Raising a lower bound a few operators at a time: one C–C π bond and one C–N π bond of the molecule C=C(C)C(C)=N

The molecule C₅H₉N (SMILES C=C(C)C(C)=N, with its heavy atoms numbered from the left). Bond lengths in Å: C1–C2 1.33; C4–N 1.26. We keep 4 electrons in 4 localized RHF/6-31G orbitals, and freeze the other 42. Filled in the mean field: 1 = π(C4–N), 2 = π(C1–C2). Empty: 3 = π*(C1–C2), 4 = π*(C4–N).

Let a_p and b_p remove an up and a down electron from orbital p, and E_pq = a_p†a_q + b_p†b_q. Then H = Σ h_pq E_pq + ½ Σ (pq|rs) (E_pq E_rs − δ_qr E_ps) is defined by these rounded integrals, with h_pq = h_qp and (pq|rs) = (qp|rs) = (rs|pq). Any others are set to zero. That can drop small repulsion integrals. With that and the rounding, this H is only a model of the active space. Energies are in millihartree.
h11 = −1366, h22 = −1276, h33 = −957, h44 = −1023, h12 = −48, h13 = −1, h14 = −14, h23 = 61, h24 = −18, h34 = 52
(11|11) = 495, (11|22) = 219, (11|33) = 222, (11|44) = 496, (22|22) = 445, (22|33) = 461, (22|44) = 237, (33|33) = 502, (33|44) = 243, (44|44) = 537
(12|12) = 4, (13|13) = 6, (14|14) = 151, (23|23) = 137, (24|24) = 10, (34|34) = 6
(11|12) = 5, (11|13) = 29, (11|14) = −46, (11|23) = −28, (11|24) = 33, (11|34) = −2, (22|12) = −2, (22|13) = −22, (22|14) = 31, (22|23) = −4, (22|24) = −30, (22|34) = 9, (33|13) = −24, (33|14) = 34, (33|23) = −14, (33|24) = −32, (33|34) = 12, (44|12) = 12, (44|13) = 27, (44|14) = 4, (44|23) = −39, (44|24) = 36, (44|34) = 5
(12|14) = 18, (12|23) = −15, (12|24) = 3, (12|34) = 3, (13|14) = −9, (13|23) = −5, (13|24) = 6, (14|23) = −13, (14|34) = 18, (23|24) = −2, (23|34) = −21

E₀ is the lowest energy of this finite-basis H for 4 electrons with total spin 0. ⟨H⟩ is linear in the moments γ_pq = ⟨E_pq⟩ and Γ(pq|rs) = ⟨E_pq E_rs⟩ − δ_qr γ_ps, the spin-free one- and two-electron reduced density matrices (RDMs). As H is real, we can take the state to be real, with γ_pq = γ_qp and Γ(pq|rs) = Γ(rs|pq) = Γ(qp|sr). Minimizing ⟨H⟩ over all values of the moments that meet a chosen set of necessary conditions is a semidefinite program, and gives a lower bound (the variational 2-RDM method, or bootstrap).

Our operators are the excitations E_pq, the triplet excitations M_pq = √6 b_p†a_q, the singlet pairs S_pq = b_q a_p + b_p a_q, the triplet pairs T_pq = √6 a_q a_p, the hole pairs S† and T†, and c_p = √2 a_p and c†. The square roots only clear fractions. Averaging a state over all directions of its spin leaves γ and Γ unchanged, so we always do so, for trial states too. Then γ and Γ determine the averages of our operators' products. Normal ordering gives
⟨E_pq†E_rs⟩ = δ_pr γ_qs + Γ(qp|rs)
⟨M_pq†M_rs⟩ = 3δ_pr γ_qs − Γ(qp|rs) − 2Γ(qs|rp)
⟨S_pq†S_rs⟩ = Γ(pr|qs) + Γ(ps|qr)
For holes, add 2δ_pq w_rs + 2δ_rs w_pq − δ_ps w_rq − δ_rq w_ps to each Γ(pq|rs), where w = δ − γ.

The N-representability conditions that we impose are:
- Sum rules, two for the number of electrons and one for the total spin: Σ γ_pp = 4, Σ_r Γ(pq|rr) = 3γ_pq and Σ_r Γ(pr|rq) = 0.
- Box bounds: 0 ≤ γ_pp ≤ 2, 0 ≤ Γ(pp|qq) ≤ 4, and any other γ is within ±1 and Γ within ±2.
- ⟨A†A⟩ ≥ 0 for each single operator A above.
- The square O†O has ⟨O†O⟩ ≥ 0 for every real combination O of the operators in a chosen basis, so that their moment matrix ⟨A†B⟩ is positive semidefinite. It has a block for each type of operator, and the constant 1 counts as type E. Complete blocks give the P (S, T), Q (S†, T†) and G (E, M) conditions.

This H is small enough to diagonalize, so we do that first. To make a trial state, we take the main kets of the exact lowest state, and optimize and round their amplitudes. This trial state, which we don't normalize, gives an upper bound. In its kets, pq creates the singlet pair a_p†b_q† + a_q†b_p†, and pp creates a_p†b_p†.
ψ = 100|11 22⟩ − 19|11 33⟩ − 19|22 44⟩ + 4|33 44⟩ + 3|22 34⟩ + 2|11 34⟩ − 2|12 33⟩ − 2|13 24⟩ + 2|14 22⟩
Its energy is U ≈ −3532.646, and its correlation energy, counted from its first ket, is 57. The orbitals hold 1.92, 1.93, 0.08 and 0.07 electrons. By the gap we mean U minus the lower bound, and by a gain or loss a rise or fall of the lower bound. We also solve with complete blocks beforehand, and use that bound and E₀ to judge our progress and decide when to stop.

We start with an empty basis. The bound is then −6878.

At each step we look for single operators or small groups that would rule out the current minimizer, and shortlist them, mainly by cheap estimates that use ψ. We try each candidate by solving again, and keep the one that raises the bound most per operator. Those that we show or work through are picked afterwards: the winner, and a sample that favours large gains and violations. Choices are made before rounding, and ties or very near ties are broken arbitrarily. Gains, losses and computed bounds follow from the rounded gaps, so a very small gain or loss shows as zero. Moments, matrix entries, weights and other diagnostics are each rounded from unrounded values, so they can disagree in the last digits, or show as zero when small. Numbers are computed in floating point unless they are called proved. Proved bounds are rounded outwards, and the windows between them come from the printed numbers, as do percentages. By the minimizer we mean the optimal moments, taken near their analytic centre if they aren't unique.

In tables, O combines the new operators, and perhaps some already in the basis, so that its square has a negative average at the minimizer.

Steps 1 to 3, showing only what we keep:
step | gap | add | O | ⟨O†O⟩ | in ψ | gain
1 | 3345 | M11, M14, M24 | M11 + M14 − M24 | −36 | 0.2 | 550
2 | 2795 | M44 | M14 + M44 | −12 | 0.3 | 346
3 | 2449 | M13 | M13 + M14 | −18 | 0.2 | 468

The dual solution is a certificate: it writes ⟨H⟩ as the bound plus nonnegative terms, such as weighted squares. A term's slack is its value in ψ, so the slacks add up to the gap and show where the bound, or ψ, falls short. In a tight certificate, an operator's square can therefore have a large weight only if the operator nearly annihilates ψ. A certificate's split into squares isn't unique, so squares that we quote in different places can come from different splits.

Step 4. The gap is 1981. We try 22 candidates, and show 10.
Terms with most slack, taking at most one from each block: 151(2 + Γ(14|14)) has 247; 137(2 + Γ(23|23)) has 224.
(a) The minimizer has Γ(11|12) = −2 (0.01 in ψ; coefficient 10 in ⟨H⟩, counting every term with this moment), γ12 = 1 (0.01 in ψ; coefficient −96 in ⟨H⟩), γ11 = 2, γ22 = 2, Γ(11|11) = 2, Γ(11|22) = 4 and Γ(12|21) = −2. For O = M11 − M12,
⟨O†O⟩ = [3γ11 − 3Γ(11|11)] + [3γ22 − 2Γ(11|22) − Γ(12|21)] − 2[3γ12 − 3Γ(11|12)] = 0.00 + 0.00 − 18.00 = −18.00, against 0.2 in ψ.
Adding M12 would constrain γ12, Γ(11|23), Γ(11|12), Γ(12|31) and Γ(12|42), whose box-bound terms have slack 77 + 31 + 27 + 16 + 12 = 163. It gains 214.
(b) The minimizer has Γ(14|14) = −2 (−0.37 in ψ; coefficient 151 in ⟨H⟩) and Γ(44|44) = 0. For O = S44 + 0.6 S11,
⟨O†O⟩ = 2Γ(44|44) + 0.72Γ(11|11) + 2.4Γ(14|14) = 0.00 + 1.44 − 4.80 = −3.36, against 0.64 in ψ.
Adding S11 and S44 would constrain Γ(14|14), whose box-bound term has slack 247. They gain 249.
Gains from other candidates: E23 and E32 → 146; M21 → 106; M22 → 86; M34 → 211; M41 → 197; M43 → 90; S11† and S44† → 264; T23 and T34 → 110.
We keep M12, which moves an electron from π(C1–C2) to π(C4–N) and flips its spin.

Step 5. The gap is 1767. We try 22 candidates, and show 11.
(a) The minimizer has Γ(34|44) = 2 (−0.01 in ψ; coefficient 10 in ⟨H⟩), γ34 = −1 (−0.02 in ψ; coefficient 104 in ⟨H⟩), γ33 = 0, γ44 = 0, Γ(33|44) = 0, Γ(34|43) = 0 and Γ(44|44) = 0. For O = M43 + M44,
⟨O†O⟩ = [3γ33 − 2Γ(33|44) − Γ(34|43)] + [3γ44 − 3Γ(44|44)] + 2[3γ34 − 3Γ(34|44)] = 0.00 + 0.00 − 18.00 = −18.00, against 0.2 in ψ.
Adding M43 would constrain γ34, Γ(14|34), Γ(14|32), Γ(11|34) and 4 more, whose box-bound terms have slack 114 + 72 + 52 + 12 + 40 = 290. It gains 116.
(b) The minimizer has Γ(14|14) = −2 (−0.37 in ψ; coefficient 151 in ⟨H⟩), γ11 = 2 and Γ(14|41) = 0. For O = E14 + 0.6 E41,
⟨O†O⟩ = [γ44 + Γ(14|41)] + 0.36[γ11 + Γ(14|41)] + 1.2Γ(14|14) = 0.00 + 0.72 − 2.40 = −1.68, against 0.33 in ψ.
Adding E14 and E41 would constrain Γ(14|14), whose box-bound term has slack 247. They gain 167.
(c) The minimizer has Γ(12|14) = −2 (0.00 in ψ; coefficient 36 in ⟨H⟩) and Γ(13|14) = 2 (0.05 in ψ; coefficient −18 in ⟨H⟩). For A = M12, B = M13 and C = M41,
⟨A†A⟩ = 3γ22 − 2Γ(11|22) − Γ(12|21) = 0
⟨A†B⟩ = 3γ23 − 2Γ(11|23) − Γ(12|31) = 0, ⟨B†B⟩ = 3γ33 − 2Γ(11|33) − Γ(13|31) = 0
⟨A†C⟩ = −3Γ(12|14) = 6, ⟨B†C⟩ = −3Γ(13|14) = −6, ⟨C†C⟩ = 3γ11 − 2Γ(11|44) − Γ(14|41) = 6
So O = A − B − C has ⟨O†O⟩ = −18, against 5.7 in ψ.
Adding M41 would constrain Γ(14|14), Γ(12|14) and Γ(13|14), whose box-bound terms have slack 247 + 72 + 35 = 354. It gains 268.
Gains from other candidates: M21 → 150; M23, M32 and M43 → 649; M32 → 113; M33 → 118; M34 → 229; S11 and S44 → 256; S11† and S44† → 257; T14 and T34 → 100.
We keep M41, which moves an electron from π(C4–N) to π*(C4–N) and flips its spin. The new certificate has M41 in the square of M14 − 0.94 M41 + 0.24 M12 − 0.12 M13 + …, with weight 27, and its cross terms with M41 supply all of the coefficient 151 of Γ(14|14) in ⟨H⟩.

Step 6. The gap is 1499. We try 22 candidates, and show 9.
(a) The minimizer has Γ(13|23) = 2 (0.04 in ψ; coefficient −10 in ⟨H⟩) and Γ(13|22) = 2 (0.00 in ψ; coefficient −44 in ⟨H⟩). For A = M32, B = M12 and C = M13,
⟨A†A⟩ = 3γ22 − 2Γ(22|33) − Γ(23|32) = 3.11
⟨A†B⟩ = −Γ(12|23) − 2Γ(13|22) = −6, ⟨B†B⟩ = 3γ22 − 2Γ(11|22) − Γ(12|21) = 0.19
⟨A†C⟩ = −3Γ(13|23) = −6, ⟨B†C⟩ = 3γ23 − 2Γ(11|23) − Γ(12|31) = −0.19, ⟨C†C⟩ = 3γ33 − 2Γ(11|33) − Γ(13|31) = 0.20
So O = A + 0.8B + 0.8C has ⟨O†O⟩ = −16, against 5.7 in ψ.
Adding M32 would constrain Γ(23|44), Γ(14|32), Γ(14|23), Γ(12|23) and 7 more, whose box-bound terms have slack 87 + 52 + 51 + 33 + 112 = 335. It gains 105.
(b) The minimizer has Γ(23|44) = 2 (0.00 in ψ; coefficient −78 in ⟨H⟩) and Γ(24|43) = 2 (0.00 in ψ; coefficient 0 in ⟨H⟩). For A = M24 and B = M34,
⟨A†A⟩ = 3γ44 − 2Γ(22|44) − Γ(24|42) = 0.15
⟨A†B⟩ = −2Γ(23|44) − Γ(24|43) = −6, ⟨B†B⟩ = 3γ44 − 2Γ(33|44) − Γ(34|43) = 0
So O = A + B has ⟨O†O⟩ = −12, against 0.2 in ψ.
Adding M34 would constrain Γ(13|44), Γ(23|44), Γ(14|34), Γ(13|42) and 3 more, whose box-bound terms have slack 128 + 87 + 72 + 18 + 33 = 338. It gains 258.
(c) The minimizer has Γ(23|23) = −2 (−0.37 in ψ; coefficient 137 in ⟨H⟩), Γ(22|22) = 0.19 (1.92 in ψ) and Γ(33|33) = 0.04. For O = S22 + S33,
⟨O†O⟩ = 2Γ(22|22) + 2Γ(33|33) + 4Γ(23|23) = 0.38 + 0.08 − 8.00 = −7.54, against 2.5 in ψ.
Adding S22 and S33 would constrain Γ(23|23), whose box-bound term has slack 224. They gain 253.
Gains from other candidates: M22 → 97; M23 → 98; M43 → 122; S22† and S33† → 251; T14 and T34 → 99; T12† and T23† → 99.
We keep M34, which moves an electron from π*(C4–N) to π*(C1–C2) and flips its spin.

Step 7. The gap is 1241. We try 22 candidates, and show 9.
Terms with most slack: 137(2 + Γ(23|23)) has 224; the square of M41 − 0.43 M14 − 0.37 M34 − 0.32 M12 + … with weight 32 has 156.
(a) The minimizer has Γ(22|23) = −2 (0.00 in ψ; coefficient −8 in ⟨H⟩) and Γ(13|22) = 2 (0.00 in ψ; coefficient −44 in ⟨H⟩). For A = M21, B = M22, C = M23 and D = M32,
⟨A†A⟩ = 3γ11 − 2Γ(11|22) − Γ(12|21) = 0
⟨A†B⟩ = 3γ12 − 3Γ(12|22) = 4.93, ⟨B†B⟩ = 3γ22 − 3Γ(22|22) = 1.98
⟨A†C⟩ = 3γ13 − Γ(12|23) − 2Γ(13|22) = −7.54, ⟨B†C⟩ = 3γ23 − 3Γ(22|23) = 6.67, ⟨C†C⟩ = 3γ33 − 2Γ(22|33) − Γ(23|32) = 2.15
⟨A†D⟩ = −3Γ(12|32) = −6, ⟨B†D⟩ = −3Γ(22|23) = 6, ⟨C†D⟩ = −3Γ(23|23) = 6, ⟨D†D⟩ = 3γ22 − 2Γ(22|33) − Γ(23|32) = 3.85
So O = A − 0.9B + 0.7C + 0.4D has ⟨O†O⟩ = −30, against 1.8 in ψ.
Adding M21, M22, M23 and M32 would constrain Γ(23|23), γ34, Γ(24|33), Γ(23|43) and 16 more, whose box-bound terms have slack 224 + 126 + 92 + 84 + 397 = 923. They gain 800.
(b) The minimizer has Γ(34|34) = −2 (0.00 in ψ; coefficient 6 in ⟨H⟩), γ33 = 0.72, γ44 = 1.02, Γ(33|44) = 0.75 and Γ(34|43) = 0.66. For O = M43 − 0.9 M34,
⟨O†O⟩ = [3γ33 − 2Γ(33|44) − Γ(34|43)] + 0.81[3γ44 − 2Γ(33|44) − Γ(34|43)] + 5.4Γ(34|34) = 0.00 + 0.73 − 10.80 = −10.07, against 0.4 in ψ.
Adding M43 would constrain γ34, Γ(14|32), Γ(14|33), Γ(34|34) and Γ(12|34), whose box-bound terms have slack 126 + 52 + 12 + 12 + 12 = 214. It gains 195.
Gains from other candidates: M23 → 196; M32 → 118; S11, S22, S33 and S44 → 323; S22 and S33 → 241; S24 and S33 → 78; S11†, S22† and S33† → 254; S22† and S33† → 236.
We keep M21, M22, M23 and M32.

Step 8. The gap is 441. We try 22 candidates.
The off-diagonal moments that lower the minimizer's energy most, relative to ψ, are Γ(14|33) = −1.75 (0.00 in ψ; coefficient 68 in ⟨H⟩), Γ(14|14) = −0.96 (−0.37 in ψ; coefficient 151 in ⟨H⟩) and γ34 = −0.87 (−0.02 in ψ; coefficient 104 in ⟨H⟩).
As a check, we then solve for each operator not yet in block M, with these gains: M31 → 166; M33 → 0; M42 → 102; M43 → 156.
The best of these is also the best of our candidates. We keep M31, which moves an electron from π(C4–N) to π*(C1–C2) and flips its spin. The new certificate has M31 in the square of M34 − M31 − 0.69 M24 − 0.63 M23 + …, with weight 15, and its cross terms with M31 supply 62 of the coefficient 68 of Γ(14|33) in ⟨H⟩.

Step 9. The gap is 275.1. We try 22 candidates, and show 10.
Terms with most slack: the square of M31 + 0.94 M23 − 0.85 M34 − 0.7 M41 + … with weight 14 has 116.
(a) The minimizer has Γ(11|11) = 0.22 (1.92 in ψ), Γ(11|14) = 0.44 (0.04 in ψ; coefficient −92 in ⟨H⟩), γ14 = −0.29 (0.03 in ψ; coefficient −28 in ⟨H⟩), γ11 = 0.98, γ44 = 1.02, Γ(11|44) = 0 and Γ(14|41) = 0. For O = S14† − 0.8 S11†,
⟨O†O⟩ = [2 − γ11 − γ44 + Γ(11|44) + Γ(14|41)] + 0.64[4 − 4γ11 + 2Γ(11|11)] − 1.6[2Γ(11|14) − 2γ14] = 0.00 + 0.33 − 2.34 = −2.01, against 0.08 in ψ.
Adding S11† and S14† gains 59.0.
(b) The minimizer has Γ(22|22) = 0.28 (1.92 in ψ), Γ(23|23) = −0.99 (−0.37 in ψ; coefficient 137 in ⟨H⟩) and Γ(33|33) = 0.11. For O = S33 + 0.9 S22,
⟨O†O⟩ = 2Γ(33|33) + 1.62Γ(22|22) + 3.6Γ(23|23) = 0.22 + 0.45 − 3.56 = −2.89, against 1.9 in ψ.
Adding S22 and S33 gains 81.9.
Gains from other candidates: E24, E31 and E42 → 20.9; E24 and E42 → 13.7; M42 → 33.4; M43 → 26.4; S22, S33 and S44 → 110.2; S22 and S44 → 17.6; S33 and S44 → 11.2; S22† and S33† → 69.2.
We keep S22 and S33.

Step 10. The gap is 193.2. We try 22 candidates, and show 10.
Terms with most slack: the square of M44 − 0.98 M31 − 0.96 M14 − 0.93 M24 + … with weight 9.1 has 72; the square of S33 + 0.5 S22 with weight 73 has 27.
(a) The minimizer has Γ(34|34) = −2 (0.00 in ψ; coefficient 6 in ⟨H⟩), Γ(33|33) = 0.24 and Γ(44|44) = 0.27. For O = S33 + S44,
⟨O†O⟩ = 2Γ(33|33) + 2Γ(44|44) + 4Γ(34|34) = 0.48 + 0.54 − 8.00 = −6.98, against 0.28 in ψ.
Adding S44 gains 28.3.
(b) The minimizer has γ33 = 0.59, γ44 = 0.68, Γ(33|44) = 0.83 and Γ(34|43) = −0.17. For O = M34 − M43,
⟨O†O⟩ = [3γ44 − 2Γ(33|44) − Γ(34|43)] + [3γ33 − 2Γ(33|44) − Γ(34|43)] + 6Γ(34|34) = 0.55 + 0.28 − 12.00 = −11.17, against 0.4 in ψ.
Adding M43 gains 66.2.
Gains from other candidates: E24 and E42 → 10.3; E33, E34 and E43 → 15.0; E34 and E43 → 8.5; M42 → 30.4; S34 → 22.0; S22†, S33† and S44† → 31.4; S22† and S44† → 15.9; T23 and T24 → 24.8.
We keep M43, which moves an electron from π*(C1–C2) to π*(C4–N) and flips its spin.

Step 11. The gap is 127.0. We try 22 candidates, and show 10.
Terms with most slack: the square of M14 − 0.44 M34 − 0.43 M41 − 0.38 M21 + … with weight 41 has 44; the square of S33 + 0.46 S22 with weight 83 has 23.
(a) The minimizer has Γ(24|24) = −2 (0.00 in ψ; coefficient 10 in ⟨H⟩), γ22 = 1.44, γ44 = 0.55 and Γ(24|42) = −0.27. For O = E24 + 0.8 E42,
⟨O†O⟩ = [γ44 + Γ(24|42)] + 0.64[γ22 + Γ(24|42)] + 1.6Γ(24|24) = 0.28 + 0.75 − 3.20 = −2.17, against 1.2 in ψ.
Adding E24 and E42 gains 14.0.
(b) The minimizer has Γ(22|22) = 0.97 and Γ(44|44) = 0.14. For O = S44 + 0.8 S22,
⟨O†O⟩ = 2Γ(44|44) + 1.28Γ(22|22) + 3.2Γ(24|24) = 0.28 + 1.24 − 6.40 = −4.88, against 2.6 in ψ.
Adding S44 gains 20.4.
(c) The minimizer has Γ(22|44) = 0.87. For O = M24 − 0.8 M42,
⟨O†O⟩ = [3γ44 − 2Γ(22|44) − Γ(24|42)] + 0.64[3γ22 − 2Γ(22|44) − Γ(24|42)] + 4.8Γ(24|24) = 0.18 + 1.82 − 9.60 = −7.60, against 3.6 in ψ.
Adding M42 gains 23.6.
Gains from other candidates: E14, E23 and E41 → 17.2; E14, E32 and E41 → 15.4; E24, E31 and E42 → 28.4; S12 → 4.4; S23 → 2.3; S11†, S22† and S44† → 46.9; S22† and S44† → 16.7.
We keep M42, which moves an electron from π(C1–C2) to π*(C4–N) and flips its spin. The new certificate has M42 in the square of M13 + 0.87 M12 − 0.6 M43 − 0.32 M24 + 0.18 M42 + …, with weight 29, and its cross terms with M42 supply all of the coefficient 10 of Γ(24|24) in ⟨H⟩.

Step 12. The gap is 103.4. We try 22 candidates, and show 8.
Off the diagonal, the energy is lowered most by Γ(14|14) = −0.78 (−0.37 in ψ; coefficient 151 in ⟨H⟩), Γ(11|14) = 0.42 (0.04 in ψ; coefficient −92 in ⟨H⟩) and Γ(23|44) = 0.29 (0.00 in ψ; coefficient −78 in ⟨H⟩).
add | O | ⟨O†O⟩ | in ψ | gain
E11, E22, E33, E44 | E11 − E22 + E44 − 0.9 E33 | −3.3 | 0.01 | 62.0
E11, E22, E44 | E22 − 0.8 E11 − 0.8 E44 | −1.0 | 0.25 | 28.0
S11, S44 | S44 + 0.6 S11 | −0.89 | 0.64 | 29.4
S14, S44 | S14 + 0.8 S44 | −0.68 | 0.070 | 24.8
S11†, S14† | S14† − 0.8 S11† | −0.90 | 0.076 | 28.7
S11†, S34†, S44† | S11† + 0.6 S44† − 0.3 S34† | −1.1 | 0.75 | 36.8
S11†, S44† | S11† + 0.6 S44† | −0.87 | 0.65 | 26.9
T13†, T14† | T14† − 0.5 T13† | −0.65 | 0.030 | 12.7
We keep E11, E22, E33 and E44. The sum E22 + E33 counts the electrons in π(C1–C2) and π*(C1–C2) together, and that number fluctuates much less than its parts: its variance is 0.0031 in ψ, against 0.14 for E22 alone. The new certificate has E22 in the square of E22 − 0.99 E11 − 0.83 E44 + 0.72 E33, with weight 54.

Step 13. The gap is 41.4. We try 27 candidates, and show 8.
Slack in each block or other part of the certificate, leaving out any that rounds to zero: single operators 0.8, E 1.3, M 34.9, S 4.4.
Terms with most slack: the square of M24 + 0.88 M14 − 0.64 M13 + 0.54 M11 + … with weight 17 has 12; the square of S33 + 0.3 S22 with weight 83 has 4.4.
Off the diagonal, the energy is lowered most by Γ(11|24) = −0.41 (0.00 in ψ; coefficient 66 in ⟨H⟩), Γ(14|14) = −0.50 (−0.37 in ψ; coefficient 151 in ⟨H⟩), Γ(14|23) = 0.81 (0.04 in ψ; coefficient −26 in ⟨H⟩) and Γ(23|23) = −0.50 (−0.37 in ψ; coefficient 137 in ⟨H⟩).
add | O | ⟨O†O⟩ | in ψ | gain
E13 | E22 − E44 − 0.9 E11 + 0.7 E13 + 0.7 E33 | −0.11 | 0.057 | 0.7
E14, E23, E32 | E14 − 0.8 E23 − 0.6 E32 | −0.89 | 0.44 | 12.3
E14, E23, E41 | E23 − 0.8 E14 − 0.6 E41 | −0.89 | 0.43 | 13.5
E21 | E21 − 0.9 E33 + 0.9 E44 | −0.16 | 0.26 | 3.2
E23, E41 | E23 − 0.4 E41 | −0.25 | 0.35 | 3.4
E34 | E34 − 0.9 E11 + 0.9 E22 | −0.28 | 0.29 | 5.8
S14 | S14 + S33 + 0.3 S22 | −0.22 | 0.053 | 1.8
S14†, S23† | S14† − S23† | −0.17 | 0.008 | 1.8
We keep E34, which moves an electron from π*(C4–N) to π*(C1–C2). Since E34 takes an electron from the nearly empty π*(C4–N), it nearly annihilates ψ, and its square averages to only 0.073 there. The new certificate has E34 in the square of E22 − 0.99 E11 − 0.75 E44 + 0.71 E33 + 0.28 E34, with weight 55, and its cross terms with E34 supply 22 of the coefficient 104 of γ34 in ⟨H⟩.

Step 14. The gap is 35.6. We try 26 candidates, and show 8.
add | O | ⟨O†O⟩ | in ψ | gain
E14 | E11 − E22 − 0.7 E14 − 0.5 E33 + 0.5 E44 | −0.043 | 0.11 | 1.8
E14, E23, E32, E41 | E14 − E23 − 0.5 E32 + 0.5 E41 | −1.7 | 0.33 | 19.6
E14, E23, E41 | E23 − 0.8 E14 − 0.5 E41 | −0.75 | 0.29 | 10.4
E14, E32 | E14 − 0.4 E32 | −0.22 | 0.35 | 5.4
S11 | S33 + 0.3 S22 + 0.1 S11 | −0.036 | 0.088 | 0.7
S14 | S14 + S33 + 0.3 S22 | −0.15 | 0.053 | 0.6
S22†, S24†, S33† | S22† − 0.3 S24† + 0.3 S33† | −0.14 | 0.055 | 3.7
S22†, S33† | S22† + 0.3 S33† | −0.10 | 0.049 | 3.0
We keep E14, E23, E32 and E41. To see why E23 and E32 go together, note that E23|11 33⟩ = E32|11 22⟩. These kets have amplitudes −19 and 100 in ψ, so they cancel in E23 + 0.19 E32. Its square averages to 0.0024 in ψ, against 0.072 for E23 alone. The new certificate has E32 in the square of E23 + 0.25 E32 − 0.25 E14 − 0.14 E34 + …, with weight 118, and its cross terms with E32 supply −15 of the coefficient −26 of Γ(14|23) in ⟨H⟩.

Step 15. The gap is 15.99. We try 22 candidates, and show 8.
Slack by part: single operators 0.1, E 3.7, M 12.2.
Terms with most slack: the square of M44 − 0.74 M34 + 0.48 M14 − 0.46 M24 + … with weight 21 has 4.0; the square of E14 − 0.76 E23 + 0.29 E41 − 0.24 E32 + … with weight 83 has 2.5.
(a) The minimizer has Γ(13|42) = −0.104 (0.00 in ψ; coefficient 12 in ⟨H⟩), Γ(11|44) = 0.04, Γ(12|43) = 0.025, Γ(14|41) = −0.03, Γ(22|33) = 0.03 and Γ(23|32) = −0.03. For O = S14 + S23,
⟨O†O⟩ = [Γ(11|44) + Γ(14|41)] + [Γ(22|33) + Γ(23|32)] + 2[Γ(12|43) + Γ(13|42)] = 0.010 + 0.000 − 0.158 = −0.148, against 0.005 in ψ.
Adding S14 and S23 gains 2.65, and separately they gain 0.01 and 0.02.
(b) The minimizer has Γ(11|24) = −0.19 (0.00 in ψ; coefficient 66 in ⟨H⟩) and Γ(24|33) = 0.07 (0.00 in ψ; coefficient −64 in ⟨H⟩). For A = E24, B = E33, C = E11 and D = E22,
⟨A†A⟩ = γ44 + Γ(24|42) = 0.065
⟨A†B⟩ = Γ(24|33) = 0.071, ⟨B†B⟩ = γ33 + Γ(33|33) = 0.26
⟨A†C⟩ = Γ(11|24) = −0.190, ⟨B†C⟩ = Γ(11|33) = 0.211, ⟨C†C⟩ = γ11 + Γ(11|11) = 3.68
⟨A†D⟩ = γ24 + Γ(22|24) = −0.085, ⟨B†D⟩ = Γ(22|33) = 0.027, ⟨C†D⟩ = Γ(11|22) = 3.480, ⟨D†D⟩ = γ22 + Γ(22|22) = 3.66
So O = A − 0.6B + 0.5C − 0.4D has ⟨O†O⟩ = −0.049, against 0.073 in ψ.
Adding E24 gains 4.89.
(c) The minimizer has γ33 = 0.14, γ44 = 0.15, Γ(13|31) = −0.09 and Γ(24|42) = −0.09. For O = E13 + 0.9 E24,
⟨O†O⟩ = [γ33 + Γ(13|31)] + 0.81[γ44 + Γ(24|42)] + 1.8Γ(13|42) = 0.050 + 0.049 − 0.187 = −0.088, against 0.015 in ψ.
Adding E13 and E24 gains 7.11, and separately they gain 3.79 and 4.89.
Gains from other candidates: E12 → 0.92; E13 → 3.79; E31 → 1.15; E42 → 1.28; S12† and S14† → 1.57.
We keep E24, which moves an electron from π*(C4–N) to π(C1–C2). Since E24 puts an electron into the nearly full π(C1–C2), it nearly annihilates ψ, and its square averages to only 0.0067 there. The new certificate has E24 in the square of E33 − 0.9 E11 + 0.89 E22 − 0.38 E24 + …, with weight 64, and its cross terms with E24 supply 43 of the coefficient 66 of Γ(11|24) in ⟨H⟩.

Step 16. The gap is 11.10. We try 22 candidates, and show 8.
Slack by part: E 2.5, M 8.5, S 0.1.
Off the diagonal, the energy is lowered most by Γ(14|14) = −0.43 (−0.37 in ψ; coefficient 151 in ⟨H⟩), Γ(13|22) = 0.19 (0.00 in ψ; coefficient −44 in ⟨H⟩), Γ(23|23) = −0.41 (−0.37 in ψ; coefficient 137 in ⟨H⟩) and Γ(11|24) = −0.09 (0.00 in ψ; coefficient 66 in ⟨H⟩).
add | O | ⟨O†O⟩ | in ψ | gain
E13 | E13 + 0.8 E11 − 0.8 E22 − 0.8 E33 + 0.8 E44 | −0.12 | 0.016 | 2.22
E42 | E11 − E22 − E33 + E44 + 0.6 E24 + 0.1 E42 | −0.015 | 0.034 | 0.67
E43 | E44 + 0.9 E11 − 0.9 E22 − 0.9 E33 + 0.7 E43 | −0.043 | 0.026 | 2.03
S12 | S33 + 0.2 S22 − 0.1 S12 | −0.010 | 0.0074 | 0.23
S13 | S33 − 0.4 S13 + 0.2 S22 | −0.021 | 0.015 | 0.40
S14 | S33 + 0.9 S14 + 0.2 S22 | −0.032 | 0.0061 | 0.10
S11†, S22†, S44† | S11† + 0.6 S22† + 0.3 S44† | −0.15 | 0.11 | 1.04
S12†, S23† | S23† − 0.5 S12† | −0.028 | 0.0028 | 0.62
We keep E13, which moves an electron from π*(C1–C2) to π(C4–N).

Step 17. The gap is 8.88. We try 22 candidates, and show 11.
Terms with most slack: the square of M24 − 0.96 M44 + 0.72 M34 − 0.42 M13 + … with weight 12 has 2.7; the square of E33 − 0.98 E44 + 0.93 E22 − 0.91 E11 + … with weight 53 has 0.9.
(a) The minimizer has Γ(13|13) = −0.22 (0.00 in ψ; coefficient 6 in ⟨H⟩), Γ(23|23) = −0.401 (−0.37 in ψ; coefficient 137 in ⟨H⟩), Γ(11|11) = 1.88, Γ(12|12) = −0.02, Γ(22|22) = 1.88 and Γ(33|33) = 0.086. For O = S33 + 0.2 S22 + 0.1 S11,
⟨O†O⟩ = 2Γ(33|33) + 0.08Γ(22|22) + 0.02Γ(11|11) + 0.8Γ(23|23) + 0.4Γ(13|13) + 0.08Γ(12|12) = 0.172 + 0.150 + 0.038 − 0.321 − 0.088 − 0.002 = −0.051, against 0.042 in ψ.
Adding S11 gains 0.76.
(b) The minimizer has γ33 = 0.102 (0.075 in ψ) and γ34 = −0.041 (−0.018 in ψ; coefficient 104 in ⟨H⟩). For A = S23† and B = S24†,
⟨A†A⟩ = 2 − γ22 − γ33 + Γ(22|33) + Γ(23|32) = 0.003
⟨A†B⟩ = −γ34 + Γ(22|34) + Γ(23|42) = 0.032, ⟨B†B⟩ = 2 − γ22 − γ44 + Γ(22|44) + Γ(24|42) = 0.07
So O = A − 0.4B has ⟨O†O⟩ = −0.011, against 0.0079 in ψ.
Adding S23† and S24† gains 0.32.
(c) The minimizer has Γ(22|22) = 1.882 (1.92 in ψ), Γ(12|12) = −0.018 (0.002 in ψ; coefficient 4 in ⟨H⟩), γ11 = 1.897, γ22 = 1.895, γ33 = 0.10 and Γ(11|11) = 1.880. For O = S22† + 0.7 S11† + 0.3 S33†,
⟨O†O⟩ = [4 − 4γ22 + 2Γ(22|22)] + 0.49[4 − 4γ11 + 2Γ(11|11)] + 0.09[4 − 4γ33 + 2Γ(33|33)] + 2.8Γ(12|12) + 1.2Γ(23|23) + 0.84Γ(13|13) = 0.184 + 0.084 + 0.339 − 0.050 − 0.481 − 0.185 = −0.109, against 0.13 in ψ.
Adding S11†, S22† and S33† gains 0.46.
Gains from other candidates: E12 and E21 → 2.51; E12, E21 and E43 → 3.28; E21 → 1.84; E42 → 0.98; E43 → 1.83; S11 and S44 → 1.20; S14 → 0.35; S44 → 0.04.
We keep E21, which moves an electron from π(C4–N) to π(C1–C2).

With 29 operators added, the bound is −3539.69 and the gap is 7.04. We stop here to keep the program small.

Gains from completing one block: E → 3.64; M → 0.00; S → 3.04; S† → 3.41; T → 0.24; T† → 0.24.
Completing every block, which gives all of P, Q and G, would leave a gap of 1.446. Adding the T1 and T2 conditions as well, ⟨O†O + OO†⟩ ≥ 0 for every cubic O, would leave 0.633.

The sum-of-squares certificate for the conditions that we chose, rounded to rational numbers and verified in exact arithmetic, proves E₀ ≥ −3539.69. These are some of its main squares:
weight | operator | slack
212 | E14 + 0.21 E41 + 0.15 E21 + 0.1 E24 + … | 0.7
144 | E23 + 0.2 E32 + 0.19 E24 − 0.1 E34 + … | 0.4
91 | E33 − 0.94 E44 − 0.92 E11 + 0.92 E22 + … | 0.5
53 | M14 + 0.34 M11 − 0.2 M41 − 0.14 M12 + … | 0.7
42 | M23 − 0.2 M32 + 0.16 M11 + 0.1 M12 + … | 0.4
31 | S33 + 0.21 S22 | 0.2
Note that E14|22 44⟩ = E41|11 22⟩. These kets have amplitudes −19 and 100 in ψ, so they cancel in E14 + 0.19 E41. Its square averages to 0.0041 in ψ, against 0.074 for E14 alone.

With the trial state, we have proved −3539.69 ≤ E₀ ≤ −3532.64, a window of 7.05, or 12% of ψ's correlation energy. Our earlier diagonalization gave E₀ ≈ −3533.28, so the lower bound is off by 6.41 and the upper by 0.64.